First hole band in a continuum model of twisted bilayer MoSe₂ at 3.7°, with a 2 meV bias

Take a moiré period of 5.1 nm and a mass of 0.6 mₑ, rounded so that a wave p = (h, j), in reciprocal vectors 60° apart, costs 129|p|² = 129(h² + hj + j²) meV. Summing over g = (1, 0), (−1, 1), (0, −1), and with illustrative couplings, one valley's holes see −16 Σ cos(g·r + 90°) + 1 in layer 1 and −16 Σ cos(g·r − 90°) − 1 in layer 2. Tunnelling out of layer 2 multiplies by −13 Σ exp(iq·r), over q = (−1/3, −1/3), (2/3, −1/3), (−1/3, 2/3). Bloch vector k has p = k + G + K in layer 1 and k + G − K in layer 2, with K = (1/3, 1/3). G is any reciprocal vector. With bands E₁(k) ≤ E₂(k) ≤ …, bound the first one's width W and the gap Δ = min E₂ − max E₁, and test whether the band is topological.

Bounds not marked as approximate are rounded outwards (lower ones down, upper ones up), scaled squared distances up and margins down. Percentages and bounds on W and Δ come from the printed numbers.

The potential is at least −42.6 and the tunnelling at most 39 in norm, so H ≥ 129|p|² − 81.6. Using that on the waves beyond a cutoff, in the Schur complement, gives a lower matrix to set against Ritz's. At Γ and ±K, combine each wave with its turns by 120°, which takes (1, 0) to (−1, 1), and by 240°, weighted by 1, ωᵐ and ω²ᵐ, with ω = exp(2πi/3). H conserves this rotation index m, and the waves with |p|² ≤ 1/3 give these small matrices:

k | m | layer: diagonal entry | size of coupling | lowest level ≤ | with more waves
Γ | 0 | 1: 43 + 1 − 16 cos 90° = 44; 2: 43 − 1 − 16 cos 90° = 42 | 26 | 17.0 | [15.53, 15.54]
Γ | 1 | 1: 43 + 1 − 16 cos 210° ≈ 57.86; 2: 43 − 1 − 16 cos 210° ≈ 55.86 | 13 | 43.9 | [38.04, 38.05]
Γ | 2 | 1: 43 + 1 − 16 cos 330° ≈ 30.14; 2: 43 − 1 − 16 cos 330° ≈ 28.14 | 13 | 16.2 | [15.64, 15.65]
K | 0 | 1: 43 + 1 − 16 cos 90° = 44; 2: −1 | 13√3 | −10.3 | [−12.9, −12.8]
K | 1 | 1: 43 + 1 − 16 cos 330° ≈ 30.14 | – | 30.2 | [25.5, 25.6]
K | 2 | 1: 43 + 1 − 16 cos 210° ≈ 57.86 | – | 57.9 | [50.4, 50.5]
−K | 0 | 1: 1; 2: 43 − 1 − 16 cos 90° = 42 | 13√3 | −8.9 | [−11.5, −11.4]
−K | 1 | 2: 43 − 1 − 16 cos 330° ≈ 28.14 | – | 28.2 | [23.6, 23.7]
−K | 2 | 2: 43 − 1 − 16 cos 210° ≈ 55.86 | – | 55.9 | [48.6, 48.7]

In the whole zone |k| ≤ 1/√3, and one lower matrix serves for all levels below 27 if the omitted waves lie higher:

waves | omitted waves at least | upper − lower for E₁ and E₂ at the corners
24 | 129(√(13/3) − 1/√3)² − 81.6 ≈ 210 | up to about 0.25
42 | 129(√(19/3) − 1/√3)² − 81.6 ≈ 404 | up to about 0.0022

The rotations and a mirror with complex conjugation leave 1/6 of the zone, a triangle with corners Γ = (0, 0), K′ = (2/3, −1/3) and K = (1/3, 1/3) (K′ is equivalent to −K). Cut it into cells, and let μ ≤ E₁ be the lower matrix's least eigenvalue. For any point c, μ − 129|k − c|² is concave in k, so its least value at the corners bounds the whole cell. With rounded entries, four triangles give E₁ ≥ −17.4:

corners | μ there | c | 129 × squared distance to c | least difference
Γ, (1/3, −1/6), (1/6, 1/6) | 15.5, −4.0, −4.9 | (0.24, 0.01) | 7.8, 3.1, 2.4 | −7.3
(1/6, 1/6), (1/3, −1/6), K | −4.9, −4.0, −12.9 | (0.33, 0.15) | 3.2, 12.9, 4.5 | −17.4
(1/3, −1/6), (1/2, 0), K | −4.0, −8.7, −12.9 | (0.33, 0.15) | 12.9, 3.4, 4.5 | −17.4
(1/3, −1/6), K′, (1/2, 0) | −4.0, −11.5, −8.7 | (0.61, −0.21) | 8.6, 1.5, 4.3 | −13.0

From above, freeze each cell's lowest state at its centre. Its energy is convex in k, so the corners prove E₁ ≤ 17.4:

corners | frozen state's energy there
Γ, (1/6, −1/12), (1/6, 1/6) | 17.4, 8.9, −1.3
(1/6, −1/12), (1/3, −1/6), (1/6, 1/6) | 6.6, −0.3, 2.7
(1/6, 1/6), (1/3, −1/6), K | −4.1, 9.8, −9.2
(1/3, −1/6), K′, K | −0.7, −2.7, 8.4

E₂ is bounded from below like E₁, after adding to the lower matrix a large multiple of the projector on the centre's lowest state, which has rank one. Conversely, E₁ ≤ −12.875 at K, E₁ ≥ 15.532 at Γ and E₂ ≤ 12.983 at about (0.504, −0.012), found by the bisection below, so Δ ≤ −2.549 and W ≥ 28.407. The slack is the distance to that, as a share of it. Now bisect the worst cell repeatedly, each half keeping its parent's bound if that is better. Here the corner values and distances aren't rounded.

triangles, at most | min E₁ ≥ | max E₁ ≤ | min E₂ ≥ | W ≤ | slack | time
4 | −17.1 | 17.4 | 7.5 | 34.5 | 21% | 88 ms
16 | −12.894 | 15.571 | 12.158 | 28.465 | 0.20% | 0.4 s
64 | −12.894 | 15.571 | 12.980 | 28.465 | 0.20% | 0.9 s

So 28.407 ≤ W ≤ 28.465 and −2.591 ≤ Δ ≤ −2.549 meV. The bands overlap in energy, so these bounds don't show that band 1 is separate, or decide its Chern number.

As the bias (half of which is added to layer 1, and half taken from the last layer) varies from its 2 meV, these are the lowest state's m and the least margin by which it lies below the next:

bias | Γ | K | −K
0 | 0, by 0.14 | 0, by 36 | 0, by 36
5 | 2, by 0.028 | 0, by 40 | 0, by 32
15 | 2, by 1.1 | 0, by 49 | 0, by 24
40 | 2, by 5.1 | 0, by 71 | 0, by 8.6
80 | 2, by 8.9 | 0, by 105 | 1, by 4.4

So bands 1 and 2 touch at Γ between 0 and 5, and at −K between 40 and 80.